Confining the equilibrium size of ¹A₁ in two electrons on three charges 3/4 (isosceles triangle with apex angle 120°)

Two electrons move in the continuum around fixed point charges: X(1) and X(3) are each a distance R from X(2), at an angle of 120°. In atomic units Ĥ = h₁ + h₂ + 1/r₁₂ + C/R, with h = −∇²/2 − (3/4)/r_X(1) − (3/4)/r_X(2) − (3/4)/r_X(3). Here C/R is the centres' exact repulsion, so C is 2·(9/16)/1 + (9/16)/1.732 ≈ 1.450. The point group is C2v, with X(1) at (0, 0.87, −0.17)R, X(2) at (0, 0, 0.33)R and X(3) at (0, −0.87, −0.17)R. E(R) is the lowest level in ¹A₁ (totally symmetric). Where is its minimum, with the shape held fixed?

Bounds are rounded outwards (lower ones down, upper ones up), C is rounded down in the bound for small R, and each chord's constant term comes from its rounded slope. Gaps and percentages come from the printed numbers, and the gaps are rounded up.

At each size, h is replaced by certified lower bounds on its levels, and 1/r₁₂ by the smaller (Q r₁₂ Q)⁻¹ on a set Q of orbital pairs. That is Bazley's lower bound on E, and it also gives a ρ below the next level. A normalized ψ of K correlated Gaussians gives the upper bound λ, with residual r = (Ĥ − λ)ψ. For a shift c that makes Ĥ + c positive, (Ĥ − E)(Ĥ − ρ)/(Ĥ + c) ≥ 0. This weighted form of Temple's inequality puts E within the gap μ(ρ + c)/(ρ − λ) of λ, for a certified μ ≥ ⟨r|(Ĥ + c)⁻¹|r⟩, rounded up far enough to cover the rounding of λ. An uncertified scan with a small basis locates the well and guides the choice of sizes. At R = 1.51, where ρ = −0.454 and c = 2.82:

K | λ | weighted gap
8 | −0.8861 | 0.00880·2.366/0.4321 ≤ 0.0482
16 | −0.88935 | 0.00170·2.366/0.43535 ≤ 0.00924
32 | −0.88993 | 0.000295·2.366/0.43593 ≤ 0.00161
64 | −0.890044 | 2.82×10⁻⁵·2.366/0.436044 ≤ 0.000154
128 | −0.8900538 | 2.87×10⁻⁶·2.366/0.4360538 ≤ 0.0000156
256 | −0.89005482 | 3.55×10⁻⁷·2.366/0.43605482 ≤ 0.00000193

The well's lowest upper bound is U = −0.89005482, at R = 1.51. Other sizes, each with its own c, can do with fewer Gaussians where they lie well above that:

R | Bazley | ρ | K | λ | weighted gap | best lower bound L | seconds
0.85 | −0.7414 | −0.103 | 16 | −0.71599 | 0.00141·3.292/0.61299 ≤ 0.00758 | −0.72357 | 5.1
1.3 | −0.9020 | −0.397 | 64 | −0.880999 | 2.69×10⁻⁵·2.588/0.483999 ≤ 0.000144 | −0.881143 | 7.6
1.45 | −0.9074 | −0.442 | 128 | −0.8894492 | 2.97×10⁻⁶·2.439/0.4474492 ≤ 0.0000162 | −0.8894654 | 15
1.493 | −0.9073 | −0.450 | 256 | −0.89001236 | 5.09×10⁻⁷·2.399/0.44001236 ≤ 0.00000278 | −0.89001514 | 51
1.504 | −0.9073 | −0.453 | 256 | −0.89005082 | 3.44×10⁻⁷·2.384/0.43705082 ≤ 0.00000188 | −0.89005270 | 58
1.51 | −0.9072 | −0.454 | 256 | −0.89005482 | 3.55×10⁻⁷·2.366/0.43605482 ≤ 0.00000193 | −0.89005675 | 51
1.514 | −0.9072 | −0.455 | 256 | −0.89005099 | 3.59×10⁻⁷·2.368/0.43505099 ≤ 0.00000196 | −0.89005295 | 47
1.524 | −0.9071 | −0.457 | 256 | −0.89001919 | 3.51×10⁻⁷·2.372/0.43301919 ≤ 0.00000193 | −0.89002112 | 55
1.565 | −0.9060 | −0.464 | 128 | −0.8895747 | 2.99×10⁻⁶·2.33/0.4255747 ≤ 0.0000164 | −0.8895911 | 18
1.72 | −0.8988 | −0.487 | 64 | −0.884222 | 3.49×10⁻⁵·1.961/0.397222 ≤ 0.000173 | −0.884395 | 7.4
2.4 | −0.8401 | −0.521 | 32 | −0.83149 | 0.000352·1.645/0.31049 ≤ 0.00187 | −0.83336 | 5.3
5 | −0.6715 | −0.584 | 8 | −0.6638 | 0.0106·1.317/0.0798 ≤ 0.1750 | −0.6715 | 4.7
11 | −0.5952 | −0.586 | 8 | −0.5936 | 0.000420·1.413/0.0076 ≤ 0.0781 | −0.5952 | 11

Scaling lengths by R turns R²Ĥ into a kinetic energy plus R times a fixed potential, so R²E is concave and lies above its chords. Between sizes a and b, R²(E − U) is therefore at least its own chord less |U|(R − a)(b − R). Give each size with L > U the reach w = R√((L − U)/|U|), rounded down. By Cauchy–Schwarz, E stays above U between two sizes whose reaches add up to more than the step between them:

R | L − U | w | w + next w, against the step
0.85 | 0.16648482 | 0.367 | 0.497 > 0.45
1.3 | 0.00891182 | 0.13 | 0.1673 > 0.15
1.45 | 0.00058942 | 0.0373 | 0.04726 > 0.043
1.493 | 0.00003968 | 0.00996 | 0.01228 > 0.011
1.504 | 0.00000212 | 0.00232 | —
1.51 | −0.00000193 | no reach | —
1.514 | 0.00000187 | 0.00219 | 0.01156 > 0.01
1.524 | 0.00003370 | 0.00937 | 0.04507 > 0.041
1.565 | 0.00046372 | 0.0357 | 0.1727 > 0.155
1.72 | 0.00565982 | 0.137 | 0.742 > 0.68
2.4 | 0.05669482 | 0.605 | 3.075 > 2.6
5 | 0.21855482 | 2.47 | 8.8 > 6
11 | 0.29485482 | 6.33 | —

For small R, uniting the centres and dropping the electrons' repulsion (1s², charge 9/4) gives E ≥ −5.0625 + 1.4497/R, which is at least −0.24 up to R = 0.3. Its reach there is 0.256, and 0.623 > 0.55 joins it to R = 0.85. For large R, the lowest level of h is above −0.4181 at R = 11 and never falls on stretching (Lieb and Simon), so from there on E ≥ −0.8362 > U. Over all R, then, E is lowest between R = 1.504 and 1.514 (±0.33%). The chords there, rounded down to R²E ≥ 2.02366004 − 2.68415791R and 2.03150618 − 2.68935403R, keep E above −0.8900586 and −0.8900570, so that minimum is in [−0.8900586, −0.89005482]. The minimum is between 0.32755482 and 0.3275586 below separated centres with one 1s electron on a charge 3/4 and one 1s electron on another charge 3/4 (−9/32 − 9/32 = −0.5625), a depth known to ±0.00058%. Other ways of breaking up, or of changing shape, may lie lower. Bazley's bounds alone first exceed U at R = 0.85 and 2.4, going outwards.